# Second-order perturbation theory made rigorous with dressed annihilators: one C–N σ bond and two lone pairs of N-methylformamide with its C1–N–C3–O dihedral at 90°

N-methylformamide (C₂H₅NO, SMILES CNC=O, with its heavy atoms numbered from the left), turned about its N–C3 bond so that the dihedral C1–N–C3–O is 90° (from 180°). Bond lengths in Å: N–C3 1.34. We keep 6 electrons in 4 localized RHF/6-31G* orbitals, and freeze the other 26. Filled in the mean field: 1 = σ(N–C3), 2 = p(O), 3 = p(N). Empty: 4 = σ*(N–C3).

H = Σ h_pq E_pq + ½ Σ (pq|rs) (E_pq E_rs − δ_qr E_ps), where E_pq = a†_p↑ a_q↑ + a†_p↓ a_q↓. It is defined by these rounded integrals, in units of 5 millihartree, with h_pq = h_qp and (pq|rs) = (qp|rs) = (rs|pq). Any others are zero.
h11 = −698, h22 = −469, h33 = −529, h44 = −436, h12 = 7, h13 = 9, h14 = −35, h23 = −5, h24 = −15, h34 = −3
(11|11) = 163, (11|22) = 61, (11|33) = 114, (11|44) = 143, (22|22) = 151, (22|33) = 48, (22|44) = 69, (33|33) = 128, (33|44) = 106, (44|44) = 138
(12|12) = 1, (13|13) = 11, (14|14) = 32, (24|24) = 5, (34|34) = 5
(11|12) = 4, (11|13) = −1, (11|14) = 10, (11|23) = 1, (11|24) = 10, (11|34) = 1, (22|12) = −3, (22|13) = −4, (22|14) = −9, (22|23) = −1, (22|24) = −15, (22|34) = 1, (33|12) = 4, (33|14) = 25, (33|24) = 7, (44|12) = 2, (44|13) = −1, (44|14) = 4, (44|24) = 8, (44|34) = 1
(12|13) = 1, (12|14) = 4, (13|14) = 1, (13|23) = 1, (13|34) = 6, (14|23) = −1, (14|24) = 2, (23|34) = 1

Proved bounds are rounded outwards, and the gaps between them come from the printed numbers. Means, estimates and other approximate numbers below are rounded one at a time, so a list of them can miss its exact total in the last digit, and one that shows as zero may just be small.

The aim is to bound the lowest energy E of 6 electrons from below. The plan, which follows Hastings, is to square operators that annihilate the ground state to first order in the repulsion. Write E12 for E_pq with p = 1 and q = 2, n1 = E11, T12 = E12 + E21, a1 = a_1↑ and |A|² = A†A.

## Normal order about the mean field

The mean-field determinant Φ = |2220⟩ has the energy −2082, which is worked out below. Let i and j run over its filled orbitals and a and b over its empty ones, and count holes and excited electrons by x1 = 2 − n1, x2 = 2 − n2, x3 = 2 − n3 and x4 = n4. Then
H = −2082 + F + V + V† + W,
where V = ½ Σ (ia|jb) E_ai E_bj excites two electrons:
V = 16 E41² + 2 E41E42 + 2.5 E42² + 2.5 E43²
W is the rest of the repulsion, written with operators X_pq (p ≤ q) that give zero on Φ: the de-excitations E_ia, the T_ij and T_ab, and δn_p, which is n_p less its value in Φ. It is Σ (pq|rs) X_pq† X_rs, with a factor ½ on each term in which neither X is a de-excitation. That leaves a one-electron operator F. It is the Fock operator, measured from Φ,
197 x1 + 101 x2 + 88 x3 + 158 x4 + 15 T12 + T14 − 5 T23 − T24
less the self-repulsion that W gives to a single hole or excited electron, which is ½ Σ_k (ik|kj) or ½ Σ_c (ac|cb), summed over the orbitals on its own side:
F = 109.5 x1 + 25 x2 + 18.5 x3 + 89 x4 + 16 T12 − 0.5 T13 + T14 − 5 T23 − T24

## A trial state

H is small enough to diagonalize numerically, so we use the ground state and its energy to choose a short trial state, allowing up to seven configurations and 26 determinants in all. For an upper bound, mix these configurations, where |2220⟩ means a†_1↑ a†_1↓ a†_2↑ a†_2↓ a†_3↑ a†_3↓ acting on the vacuum, and so on:
φ1 = |2220⟩
φ2 = |0222⟩
φ3 = |2202⟩
φ4 = |2022⟩
The determinant |2220⟩ has the energy −2·698 − 2·469 − 2·529 + 163 + 151 + 128 + 4·61 + 4·114 + 4·48 − 2·1 − 2·11 = −2082. By the Slater–Condon rules, the lower triangle of ⟨φi|H + 2082|φj⟩ is
φ1: 0
φ2: 32, 503
φ3: 5, 11, 344
φ4: 5, 1, 0, 541
Take ψ = 100 φ1 − 6 φ2 − φ3 − φ4. Then ⟨ψ|H + 2082|ψ⟩ = −21263 and ⟨ψ|ψ⟩ = 10038, so E ≤ −2082 − 21263/10038 ≤ −2084.11.

For comparison, second-order perturbation theory lowers the energy by Σ (ia|jb)(2 (ia|jb) − (ib|ja))/(ε_a + ε_b − ε_i − ε_j). With the diagonal of the Fock matrix as ε, and one term for each set of orbitals, that is 1024/710 + 8/614 + 25/518 + 25/492 ≈ 1.55. It is an estimate, and not a bound in either direction.

## Dropping the rest of the repulsion

W gives zero on Φ, so dropping it costs nothing at first order. But it has to be nonnegative, and the factor ½, or the rounding of the integrals, can spoil that. Here T13² has the coefficient 5.5, |E34|² has 5 and each of their cross terms 6, whose square is more than the product. Add a little of some |X|², and pay for that out of F, using |E_ia|² ≤ x_i + x_a, δn_p² ≤ 2 x_p, and T_pq² ≤ 2 x_p + 2 x_q for two filled or two empty orbitals. Where W has some to spare, it can give to F instead, because an integer q has q² ≥ ±q. We tune these amounts numerically for the best bound, together with the weights of the squares in the next section.

Since the δn add up to zero, δn4 can be eliminated, and an exact Cholesky factorization of the coefficients then shows that
W + 3.8 δn3² + 0.7 T12² + 2.5 T23² + 3.5|E24|² + 3|E34|² − 4.7 δn1² − 5.6(δn1 + δn4)² ≥ 0.
Use (δn1 + δn4)² ≥ −x1 + x4. The terms after W are at most 2.3 x1 + 9.9 x2 + 15.6 x3 + 0.9 x4, which comes out of F.

## Dressing the annihilators

To first order the ground state is (1 − ½ Σ t_iajb E_ai E_bj) Φ, for some amplitudes t. To that order it is annihilated by a_a + θ_a and by a_i† + θ_i, where
θ_a = Σ t_iajb a_i E_bj (summed over i, j, b) and θ_i = −Σ t_iajb a_a† E_bj (summed over a, j, b).
Square each of these with a weight w_p, and add its partner w_p |θ_p†|², and the same for spin down. The squares contain w_p x_p, which comes out of F. Their cross terms add up to exactly V + V† if
t_iajb = (ia|jb)/(w_i + w_a + w_j + w_b).
What remains is the anticommutator w_p (θ†θ + θθ†), in which the partner has cancelled the terms with six fermion operators. To bound it, expand θ = Σ c_m m, where each m is a different product of three operators that create holes or excited electrons. Each m†m + mm† is at most 1. If m and m′ have no factor in common, m† anticommutes with m′. If they share one or two factors, their cross terms are at most ½ |c c′| or |c c′| times the number of holes and excited electrons in the spin orbitals that they don't share.

The constants add up to the second-order formula with w_a in place of ε_a and −w_i in place of ε_i, so the weights should be as large as F allows. Its coefficients of x, after paying for W, are (107.2, 15.1, 2.9, 88.1). There are as many holes as excited electrons, so a chemical potential can move any amount from one side to the other. Only the sums w_i + w_a matter, and the tightest limit is about w3 + w4 ≤ 91. It can be worth exceeding a limit, but then the leftover one-electron operator goes negative, and that is paid for below. To avoid that, some must also be kept back for the cross terms, and a term b T_pq between two filled or two empty orbitals needs the amounts kept back from them to have a product of about b² or more. We alternate between tuning and adjusting what is kept back for the cross terms, and stop after three adjustments. Tuning the weights numerically, together with the changes to W, gives
w1 = 137, w2 = 41, w3 = 42, w4 = 41
The second-order formula then gives 1024/356 + 8/260 + 25/164 + 25/166 ≈ 3.21.
With Σ for the sum over the two spins, and rounding up,
θ1 = −(32/356) a4†E41 − (2/260) a4†E42
137 Σ (θ1†θ1 + θ1θ1†) ≤ 2.24 + 0.1 x1 + 0.1 x2
θ2 = −(2/260) a4†E41 − (5/164) a4†E42
41 Σ (θ2†θ2 + θ2θ2†) ≤ 0.09 + 0.01 x1 + 0.01 x2
θ3 = −(5/166) a4†E43
42 Σ (θ3†θ3 + θ3θ3†) ≤ 0.08
θ4 = (32/356) a1E41 + (2/260) a1E42 + (2/260) a2E41 + (5/164) a2E42 + (5/166) a3E43
41 Σ (θ4†θ4 + θ4θ4†) ≤ 0.83 + 0.32 x1 + 0.24 x2 + 0.17 x3

Subtracting all this leaves the one-electron operator
−30.23 x1 − 26.25 x2 − 39.27 x3 + 47.1 x4 + 16 T12 − 0.5 T13 + T14 − 5 T23 − T24
It is zero in Φ. Filling the lowest eigenvectors of its matrix, with their eigenvalues bounded in exact arithmetic, shows that it is never below −0.12. Hence
E ≥ −2082 − 2.24 − 0.09 − 0.08 − 0.83 − 0.12 = −2085.36

The lower bound is at most 1.25 below the upper bound. Evaluating each nonnegative part in ψ shows where that slack lies.

| part | slack |
| --- | --- |
| the squares of the dressed operators | 0.48 |
| their partners | 0.01 |
| the bounds on the anticommutators | 0.03 |
| the dropped W, and the bounds on the terms added to it | 0.47 |
| the leftover one-electron operator | 0.25 |
| rounding of the total and of the rows above | 0.01 |

We also tried keeping part of |E14|² back from W and dressing it too, but that raised the bound by only about 0.02, so we stay with the simpler proof. For such a try we roughly estimate each de-excitation's gain, and take up to four, in the order of their orbitals, from those whose estimates are over 8% of the largest.

## Result

So −2085.36 ≤ E ≤ −2084.11 is proved for this Hamiltonian. The window is 1.25 wide (about 6.3 millihartree), against the 2.11 by which the upper bound lies below the mean-field determinant. Diagonalizing in floating point gives E ≈ −2084.19, which isn't part of the proof.

# The same method for one C–F σ bond and four lone pairs of the molecule FC1N=N1

The molecule CHFN₂ (SMILES FC1N=N1, with its heavy atoms numbered from the left). Bond lengths in Å: F–C 1.35. We keep 10 electrons in 6 localized RHF/6-31G orbitals, and freeze the other 20. Filled in the mean field: 1 = s(F), 2 = σ(F–C), 3 = sp(N4), 4 = p(F), 5 = pz(F). Empty: 6 = σ*(F–C). Only the repulsion integrals that round to at least 10 millihartree in size are kept, and the mean field of the others is included in h.

H = Σ h_pq E_pq + ½ Σ (pq|rs) (E_pq E_rs − δ_qr E_ps), where E_pq = a†_p↑ a_q↑ + a†_p↓ a_q↓. It is defined by these rounded integrals, in millihartree, with h_pq = h_qp and (pq|rs) = (qp|rs) = (rs|pq). Any others are zero.
h11 = −7003, h22 = −6637, h33 = −3158, h44 = −6484, h55 = −6487, h66 = −4577, h12 = −530, h13 = 2, h16 = −12, h23 = 5, h24 = −24, h26 = −1200, h34 = 2, h35 = 11
(11|11) = 995, (11|22) = 659, (11|33) = 187, (11|44) = 844, (11|55) = 845, (11|66) = 535, (22|22) = 898, (22|33) = 235, (22|44) = 736, (22|55) = 736, (22|66) = 706, (33|33) = 782, (33|44) = 202, (33|55) = 202, (33|66) = 265, (44|44) = 888, (44|55) = 801, (44|66) = 574, (55|55) = 889, (55|66) = 574, (66|66) = 650
(12|12) = 36, (14|14) = 142, (15|15) = 143, (16|16) = 42, (24|24) = 65, (25|25) = 65, (26|26) = 184, (45|45) = 44, (46|46) = 25, (56|56) = 24
(11|12) = −19, (11|16) = −67, (11|26) = 201, (22|12) = 61, (22|16) = 63, (22|26) = 141, (33|16) = 14, (33|24) = 10, (33|26) = −31, (44|12) = 46, (44|26) = 203, (55|12) = 45, (55|26) = 203, (66|12) = 24, (66|16) = 52, (66|26) = 31
(12|16) = 30, (12|26) = 32, (14|24) = 56, (14|46) = 22, (15|25) = 56, (15|56) = 21, (16|26) = −13, (24|46) = 31, (25|56) = 31

The aim is to bound the lowest energy E of 10 electrons from below.

## Normal order about the mean field

The mean-field determinant Φ = |222220⟩ has the energy −34288, which is worked out below. Let i and j run over its filled orbitals and a and b over its empty ones, and count holes and excited electrons by x1 = 2 − n1, x2 = 2 − n2, x3 = 2 − n3, x4 = 2 − n4, x5 = 2 − n5 and x6 = n6. Then
H = −34288 + F + V + V† + W,
where V = ½ Σ (ia|jb) E_ai E_bj excites two electrons:
V = 21 E61² − 13 E61E62 + 92 E62² + 12.5 E64² + 12 E65²
W is the rest of the repulsion, written with operators X_pq (p ≤ q) that give zero on Φ: the de-excitations E_ia, the T_ij and T_ab, and δn_p, which is n_p less its value in Φ. That leaves a one-electron operator F. It is the Fock operator, measured from Φ,
1259 x1 + 1173 x2 + 724 x3 + 681 x4 + 682 x5 + 456 x6 − 418 T12 + 2 T13 + 5 T23 − 4 T24 + T26 + 2 T34 + 11 T35
less the self-repulsion that W gives to a single hole or excited electron, which is ½ Σ_k (ik|kj) or ½ Σ_c (ac|cb), summed over the orbitals on its own side:
F = 601 x1 + 641 x2 + 333 x3 + 111.5 x4 + 111.5 x5 + 131 x6 − 341 T12 + 2 T13 + 5 T23 − 4 T24 + T26 + 2 T34 + 11 T35

## A trial state

H is small enough to diagonalize numerically, so we use the ground state and its energy to choose a short trial state, allowing up to seven configurations and 26 determinants in all. For an upper bound, mix these configurations, where |↑↓2222⟩ means a†_1↑ a†_2↓ a†_3↑ a†_3↓ a†_4↑ a†_4↓ a†_5↑ a†_5↓ a†_6↑ a†_6↓ acting on the vacuum, and so on:
φ1 = |222220⟩
φ2 = |202222⟩
φ3 = |↑↓2222⟩ − |↓↑2222⟩
φ4 = |022222⟩
φ5 = |222022⟩
The determinant |222220⟩ has the energy −2·7003 − 2·6637 − 2·3158 − 2·6484 − 2·6487 + 995 + 898 + 782 + 888 + 889 + 4·659 + 4·187 + 4·844 + 4·845 + 4·235 + 4·736 + 4·736 + 4·202 + 4·202 + 4·801 − 2·36 − 2·142 − 2·143 − 2·65 − 2·65 − 2·44 = −34288. By the Slater–Condon rules, the lower triangle of ⟨φi|H + 34288|φj⟩ is
φ1: 0
φ2: 184, 2350
φ3: 26, −836, 4866
φ4: 42, 36, −676, 3019
φ5: 25, 65, −112, 142, 1566
Take ψ = 200 φ1 − 17 φ2 − 4 φ3 − 3 φ4 − 2 φ5. Then ⟨ψ|H + 34288|ψ⟩ = −694675 and ⟨ψ|ψ⟩ = 40334, so E ≤ −34288 − 694675/40334 ≤ −34305.2.

For comparison, second-order perturbation theory lowers the energy by Σ (ia|jb)(2 (ia|jb) − (ib|ja))/(ε_a + ε_b − ε_i − ε_j). With the diagonal of the Fock matrix as ε, and one term for each set of orbitals, that is 1764/3430 + 338/3344 + 33856/3258 + 625/2274 + 576/2276 ≈ 11.5.

## Dropping the rest of the repulsion

W gives zero on Φ, so dropping it costs nothing at first order. But it has to be nonnegative, and the factor ½, or the rounding of the integrals, can spoil that. Here T25² has the coefficient 32.5, |E56|² has 24 and each of their cross terms 31, whose square is more than the product. Add a little of some |X|², and pay for that out of F, using |E_ia|² ≤ x_i + x_a, δn_p² ≤ 2 x_p, and T_pq² ≤ 2 x_p + 2 x_q for two filled or two empty orbitals. Where W has some to spare, it can give to F instead, because an integer q has q² ≥ ±q.

Since the δn add up to zero, δn6 can be eliminated, and an exact Cholesky factorization of the coefficients then shows that
W + 9 δn1² + 139 δn3² + 21 δn6² + 6 T12² + 27|E16|² + 24|E26|² + 6|E46|² + 7|E56|² − 3 δn2² − 27 δn4² − 24 δn5² ≥ 0.
The terms after W are at most 57 x1 + 33 x2 + 278 x3 − 21 x4 − 17 x5 + 106 x6, which comes out of F.

## Dressing the annihilators

The constants add up to the second-order formula with w_a in place of ε_a and −w_i in place of ε_i, so the weights should be as large as F allows. Its coefficients of x, after paying for W, are (544, 608, 55, 132.5, 128.5, 25). Only the sums w_i + w_a matter, and the tightest limit is about w3 + w6 ≤ 80. It can be worth exceeding a limit, but then the leftover one-electron operator goes negative, and that is paid for below. Tuning the weights numerically, together with the changes to W, gives
w1 = 112, w2 = 368, w3 = 0, w4 = 147, w5 = 150, w6 = 1
The second-order formula then gives 1764/226 + 338/482 + 33856/738 + 625/296 + 576/302 ≈ 58.4.
With Σ for the sum over the two spins, and rounding up,
θ1 = −(42/226) a6†E61 + (13/482) a6†E62
112 Σ (θ1†θ1 + θ1θ1†) ≤ 7.9 + 0.6 x1 + 0.6 x2
θ2 = (13/482) a6†E61 − (184/738) a6†E62
368 Σ (θ2†θ2 + θ2θ2†) ≤ 46.3 + 2.5 x1 + 2.5 x2
θ4 = −(25/296) a6†E64
147 Σ (θ4†θ4 + θ4θ4†) ≤ 2.1
θ5 = −(24/302) a6†E65
150 Σ (θ5†θ5 + θ5θ5†) ≤ 1.9
θ6 = (42/226) a1E61 − (13/482) a1E62 − (13/482) a2E61 + (184/738) a2E62 + (25/296) a4E64 + (24/302) a5E65
1 Σ (θ6†θ6 + θ6θ6†) ≤ 0.3 + 0.2 x1 + 0.2 x2 + 0.1 x4 + 0.1 x5

Subtracting all this leaves the one-electron operator
428.7 x1 + 236.7 x2 + 55 x3 − 14.6 x4 − 21.6 x5 + 24 x6 − 341 T12 + 2 T13 + 5 T23 − 4 T24 + T26 + 2 T34 + 11 T35
It is zero in Φ. Filling the lowest eigenvectors of its matrix, with their eigenvalues bounded in exact arithmetic, shows that it is never below −0.8. Hence
E ≥ −34288 − 7.9 − 46.3 − 2.1 − 1.9 − 0.3 − 0.8 = −34347.3

The lower bound is at most 42.1 below the upper bound.

| part | slack |
| --- | --- |
| the squares of the dressed operators | 29.9 |
| their partners | 0.4 |
| the bounds on the anticommutators | 0.3 |
| the dropped W, and the bounds on the terms added to it | 9.0 |
| the leftover one-electron operator | 2.6 |
| rounding of the total and of the rows above | −0.1 |

We also tried keeping parts of |E16|² and |E26|² back from W and dressing them too, but tuning showed that little or nothing is worth keeping, so we stay with the simpler proof.

## Result

So −34347.3 ≤ E ≤ −34305.2 is proved for this Hamiltonian. The window is 42.1 millihartree wide, against the 17.2 by which the upper bound lies below the mean-field determinant. Diagonalizing in floating point gives E ≈ −34305.7, which isn't part of the proof.

# The same method for one Si–C π bond and one lone pair of the anion N[C-]=C=C=[SiH2] with its C3–C4–Si–H8 dihedral at 100°

The anion C₃H₄NSi⁻ (SMILES N[C-]=C=C=[SiH2], with its heavy atoms numbered from the left), turned about its C4–Si bond so that the dihedral C3–C4–Si–H8 is 100° (from 179°). Bond lengths in Å: C4–Si 1.72. We keep 4 electrons in 3 localized RHF/6-31G* orbitals, and freeze the other 40. Filled in the mean field: 1 = sp(C4), 2 = π(C4–Si). Empty: 3 = π*(C4–Si).

H = Σ h_pq E_pq + ½ Σ (pq|rs) (E_pq E_rs − δ_qr E_ps), where E_pq = a†_p↑ a_q↑ + a†_p↓ a_q↓. It is defined by these rounded integrals, in units of 10 millihartree, with h_pq = h_qp and (pq|rs) = (qp|rs) = (rs|pq). Any others are zero.
h11 = −132, h22 = −109, h33 = −95, h12 = 2, h23 = −24
(11|11) = 50, (11|22) = 34, (11|33) = 38, (22|22) = 34, (22|33) = 35, (33|33) = 40
(12|12) = 2, (13|13) = 2, (23|23) = 10
(11|23) = 11, (22|23) = 5, (33|12) = −1, (33|13) = −1, (33|23) = 7
(12|13) = 2, (12|23) = −1, (13|23) = −1

The aim is to bound the lowest energy E of 4 electrons from below.

## Normal order about the mean field

The mean-field determinant Φ = |220⟩ has the energy −266, which is worked out below. Let i and j run over its filled orbitals and a and b over its empty ones, and count holes and excited electrons by x1 = 2 − n1, x2 = 2 − n2 and x3 = n3. Then
H = −266 + F + V + V† + W,
where V = ½ Σ (ia|jb) E_ai E_bj excites two electrons:
V = E31² − E31E32 + 5 E32²
W is the rest of the repulsion, written with operators X_pq (p ≤ q) that give zero on Φ: the de-excitations E_ia, the T_ij and T_ab, and δn_p, which is n_p less its value in Φ. That leaves a one-electron operator F. It is the Fock operator, measured from Φ,
16 x1 + 9 x2 + 39 x3 + 2 T12 + T13 + T23
less the self-repulsion that W gives to a single hole or excited electron, which is ½ Σ_k (ik|kj) or ½ Σ_c (ac|cb), summed over the orbitals on its own side:
F = −10 x1 − 9 x2 + 19 x3 + 2 T12 + T13 + T23

## A trial state

H is small enough to diagonalize numerically, so we use the ground state and its energy to choose a short trial state, allowing up to seven configurations and 26 determinants in all. For an upper bound, mix these configurations, where |↑2↓⟩ means a†_1↑ a†_2↑ a†_2↓ a†_3↓ acting on the vacuum, and so on:
φ1 = |220⟩
φ2 = |202⟩
φ3 = |↑2↓⟩ − |↓2↑⟩
φ4 = |022⟩
The determinant |220⟩ has the energy −2·132 − 2·109 + 50 + 34 + 4·34 − 2·2 = −266. By the Slater–Condon rules, the lower triangle of ⟨φi|H + 266|φj⟩ is
φ1: 0
φ2: 10, 50
φ3: 2, 2, 42
φ4: 2, 2, 0, 52
Take ψ = 50 φ1 − 9 φ2 − 2 φ3 − φ4. Then ⟨ψ|H + 266|ψ⟩ = −5222 and ⟨ψ|ψ⟩ = 2590, so E ≤ −266 − 5222/2590 ≤ −268.01.

For comparison, second-order perturbation theory lowers the energy by Σ (ia|jb)(2 (ia|jb) − (ib|ja))/(ε_a + ε_b − ε_i − ε_j). With the diagonal of the Fock matrix as ε, and one term for each set of orbitals, that is 4/110 + 2/103 + 100/96 ≈ 1.10.

## Dropping the rest of the repulsion

W gives zero on Φ, so dropping it costs nothing at first order. But it has to be nonnegative, and the factor ½, or the rounding of the integrals, can spoil that. Here T12² has the coefficient 1, |E13|² has 2 and each of their cross terms 2, whose square is more than the product. Add a little of some |X|², and pay for that out of F, using |E_ia|² ≤ x_i + x_a, δn_p² ≤ 2 x_p, and T_pq² ≤ 2 x_p + 2 x_q for two filled or two empty orbitals. Where W has some to spare, it can give to F instead, because an integer q has q² ≥ ±q.

Since the δn add up to zero, δn3 can be eliminated, and an exact Cholesky factorization of the coefficients then shows that
W + 0.4 T12² + 1.4|E13|² − 1.8 δn1² − δn3² − 1.8(δn2 + δn3)² ≥ 0.
Use (δn2 + δn3)² ≥ −x2 + x3. The terms after W are at most 0.4 x1 + 2.6 x2 − 1.4 x3, which comes out of F.

## Dressing the annihilators

The constants add up to the second-order formula with w_a in place of ε_a and −w_i in place of ε_i, so the weights should be as large as F allows. Its coefficients of x, after paying for W, are (−10.4, −11.6, 20.4). Only the sums w_i + w_a matter, and the tightest limit is about w2 + w3 ≤ 8.8. It can be worth exceeding a limit, but then the leftover one-electron operator goes negative, and that is paid for below. Tuning the weights numerically, together with the changes to W, gives
w1 = 1.7, w2 = 5.5, w3 = 1.7
The second-order formula then gives 4/6.8 + 2/10.6 + 100/14.4 ≈ 7.72.
With Σ for the sum over the two spins, and rounding up,
θ1 = −(2/6.8) a3†E31 + (1/10.6) a3†E32
1.7 Σ (θ1†θ1 + θ1θ1†) ≤ 0.33 + 0.05 x1 + 0.05 x2
θ2 = (1/10.6) a3†E31 − (10/14.4) a3†E32
5.5 Σ (θ2†θ2 + θ2θ2†) ≤ 5.41 + 0.37 x1 + 0.37 x2
θ3 = (2/6.8) a1E31 − (1/10.6) a1E32 − (1/10.6) a2E31 + (10/14.4) a2E32
1.7 Σ (θ3†θ3 + θ3θ3†) ≤ 2 + 0.68 x1 + 0.68 x2

Subtracting all this leaves the one-electron operator
−13.2 x1 − 18.2 x2 + 18.7 x3 + 2 T12 + T13 + T23
It is zero in Φ. Filling the lowest eigenvectors of its matrix, with their eigenvalues bounded in exact arithmetic, shows that it is never below −2.81. Hence
E ≥ −266 − 0.33 − 5.41 − 2 − 2.81 = −276.55

The lower bound is at most 8.54 below the upper bound.

| part | slack |
| --- | --- |
| the squares of the dressed operators | 4.37 |
| their partners | 0.22 |
| the bounds on the anticommutators | 0.13 |
| the dropped W, and the bounds on the terms added to it | 1.10 |
| the leftover one-electron operator | 2.71 |
| rounding of the total and of the rows above | 0.01 |

## Dressing the de-excitations too

The squares would vanish on the ground state, to first order, if their amplitudes were right. But moving the pair from 2 to 3 has t ≈ 0.69, against 0.18 in ψ, because its denominator is too small. The dropped W contains (ia|ia) |E_ia|², which repels the state in which both electrons have moved from i to a. So keep a part k |E_ia|² back from W, and dress it as well. Between the occupations (2, 0) and (0, 2) of i and a, |E_ia|² + t (E_ai² + E_ia²) + 2t² is at least the square 2 (t, 1)ᵀ(t, 1), and elsewhere it is nonnegative. That adds 2k to the denominator D = 2 w_i + 2 w_a of this one amplitude. If all of K = (ia|ia) could be kept, the gain would be K²/D − K²/(D + 2K).

| i → a | K | D | estimated gain |
| --- | --- | --- | --- |
| 1 → 3 | 2 | 6.8 | 0.22 |
| 2 → 3 | 10 | 14.4 | 4.04 |

But the more is kept, the more it costs to keep the rest of W nonnegative. In this step we consider only the de-excitations whose estimated gains are over 8% of the largest, and at most the first four of those. Try it for 2 → 3. Tuning everything again gives k = 4.6 for 2 → 3.

Since the δn add up to zero, δn3 can be eliminated, and an exact Cholesky factorization of the coefficients then shows that
W − 4.6|E23|² + 0.9 δn2² + 0.8 T12² + 0.8|E13|² − 0.6 δn1² − 1.5 δn3² − 0.6(δn2 + δn3)² ≥ 0.
Use (δn2 + δn3)² ≥ −x2 + x3. Apart from those kept back, the terms after W are at most 1.8 x1 + 4 x2 − 1.3 x3, which comes out of F.

The weights from the same tuning are
w1 = 1.5, w2 = 3.2, w3 = 1.5
for which the second-order formula gives 4/6 + 2/7.7 + 100/18.6 ≈ 6.30.
With the new denominators in the θ,
1.5 Σ (θ1†θ1 + θ1θ1†) ≤ 0.39 + 0.07 x1 + 0.07 x2
3.2 Σ (θ2†θ2 + θ2θ2†) ≤ 1.96 + 0.23 x1 + 0.23 x2
1.5 Σ (θ3†θ3 + θ3θ3†) ≤ 1.31 + 0.64 x1 + 0.64 x2
4.6 (|E23|² + (10/18.6)(E32² + E23²)) ≥ −2.66

Subtracting all this leaves the one-electron operator
−14.24 x1 − 17.14 x2 + 18.8 x3 + 2 T12 + T13 + T23
It is zero in Φ. Filling the lowest eigenvectors of its matrix, with their eigenvalues bounded in exact arithmetic, shows that it is never below −2.17. Hence
E ≥ −266 − 0.39 − 1.96 − 1.31 − 2.66 − 2.17 = −274.49

The lower bound is at most 6.48 below the upper bound.

| part | slack |
| --- | --- |
| the squares of the dressed operators | 1.99 |
| their partners | 0.09 |
| the bounds on the anticommutators | 0.11 |
| the dressed E23 | 1.23 |
| the dropped W, and the bounds on the terms added to it | 0.91 |
| the leftover one-electron operator | 2.14 |
| rounding of the total and of the rows above | 0.01 |

## Result

So −274.49 ≤ E ≤ −268.01 is proved for this Hamiltonian. The window is 6.48 wide (about 65 millihartree), against the 2.01 by which the upper bound lies below the mean-field determinant. Diagonalizing in floating point gives E ≈ −268.06, which isn't part of the proof.